Two bosons and an impurity in a one-dimensional trap

Two identical bosons A of mass 1 and an atom B of mass 3 move on a continuous line, each in a harmonic trap with ħ = ω = 1. Pairs repel by gδ(x − x′), with g(AA) = 10 and g(AB) = 10. E is the third level of even parity of the internal motion, without the centre of mass's ½.

Bounds are rounded outwards (lower ones down, upper ones up). Gaps come from the printed numbers.

In mass-scaled coordinates this is a plane oscillator, where a pair of reduced mass μ makes a δ line of strength γ = g√μ: 10√(1/2) = 7.0711 for AA and 10√(3/4) = 8.6603 for AB. Each ordering fills a wedge of angle φ, with cos²φ = (1/2) × (3/4)/1² = 3/8 (52.24°) for AAB and cos²φ = (3/4) × (3/4)/3² = 1/16 (75.52°) for ABA. Free levels are 1, 3, 3, 5, 5, 5, 7, 7, …, and hard cores on all three pairs give 3 + 180°/75.52° in ABA, so 3 ≤ E ≤ 5.384.

In the free states with (2, 0) and (0, 2) quanta along and across AA, √π V = 7.0711 × [[1, 0], [0, 1/2]] + 2 × 8.6603 × [[43/128, 45/128], [45/128, 59/128]] ≈ [[12.890, 6.089], [6.089, 11.519]], with eigenvalues 6.077 and 18.332, so first order estimates 3 + 18.332/√π = 13.343, beyond even the hard-core value.

Weinstein weakens each line by letting it act on only n Hermite modes. With G their free resolvent, each negative eigenvalue of 1/γ + G(ε) is a level lifted above ε. Take ε = 4.38 and the mode exp(−x²/2), which leaves 3.88 for the motion across. On one line G = Γ(−1.69)/2Γ(−1.19) = 0.2430. Between lines √π G = Σⱼ C(2j, j) 4⁻ʲ cos²ʲφ/(2j + 1 − ε):
AA and AB: −1/3.38 − (3/16)/1.38 + (27/512)/0.62 + (135/8192)/2.62 + 0.00541/4.62 + …, so the whole series gives G = −0.1912
AB and the other AB: −1/3.38 − (1/32)/1.38 + (3/2048)/0.62 + 7.63×10⁻⁵/2.62 + 4.17×10⁻⁶/4.62 + …, so G = −0.1783.
On AA and the normalized sum of the AB modes (whose coupling to AA gains √2), 1/γ + G = [[0.1414 + 0.2430, −0.2704], [−0.2704, 0.1155 + 0.2430 − 0.1783]], with eigenvalues −0.0067 and 0.571. Of three free levels under 4.38, two can stay, so E ≥ 4.38. At 4.43, [[0.426, −0.257], [−0.257, 0.225]] lifts zero of three, too few.

Rayleigh–Ritz with polynomials in each wedge's polar coordinates gives upper bounds. Gaps are relative to the shift from 3, about 2.17.
n | trial functions | lower | upper | gap | time
1 | hard cores | 4.38 | 5.39 | 47% | 70 ms
2 | hard cores | 4.40 | 5.39 | 46% | 80 ms
4 | 45 | 5.153 | 5.170 | 0.78% | 90 ms
8 | 91 | 5.1678 | 5.1700 | 0.10% | 0.14 s
16 | 191 | 5.16947 | 5.16991 | 0.020% | 0.25 s
32 | 305 | 5.16979 | 5.16991 | 0.0055% | 0.58 s
So 5.16979 ≤ E ≤ 5.16991. Eight modes give 4.551 without AA (whose trial ⟨V⟩ is 0.015) and 3.850 without AB (whose trial ⟨V⟩ is 0.217).

The same methods enclose the other low levels of this symmetry.
level | free | bounds (lower at n = 8) | all cores hard
lowest | 1 | [3.21070, 3.21120] | 1 + 180°/75.52° ≈ 3.383 in ABA
second | 3 | [4.041314, 4.041357] | 1 + 180°/52.24° ≈ 4.446 in AAB
fourth | 5 | [5.98205, 5.98222] | 3 + 180°/52.24° ≈ 6.446 in AAB
fifth | 5 | [7.1277, 7.1334] | 5 + 180°/75.52° ≈ 7.383 in ABA
sixth | 5 | [7.276251, 7.276255] | 1 + 360°/52.24° ≈ 7.891 in AAB

Scaling all couplings:
g(AA), g(AB) | lower at n = 16 | upper
1, 1 | 3.82245 | 3.82291
5, 5 | 4.92566 | 4.92657
20, 20 | 5.28068 | 5.28092
100, 100 | 5.36332 | 5.36345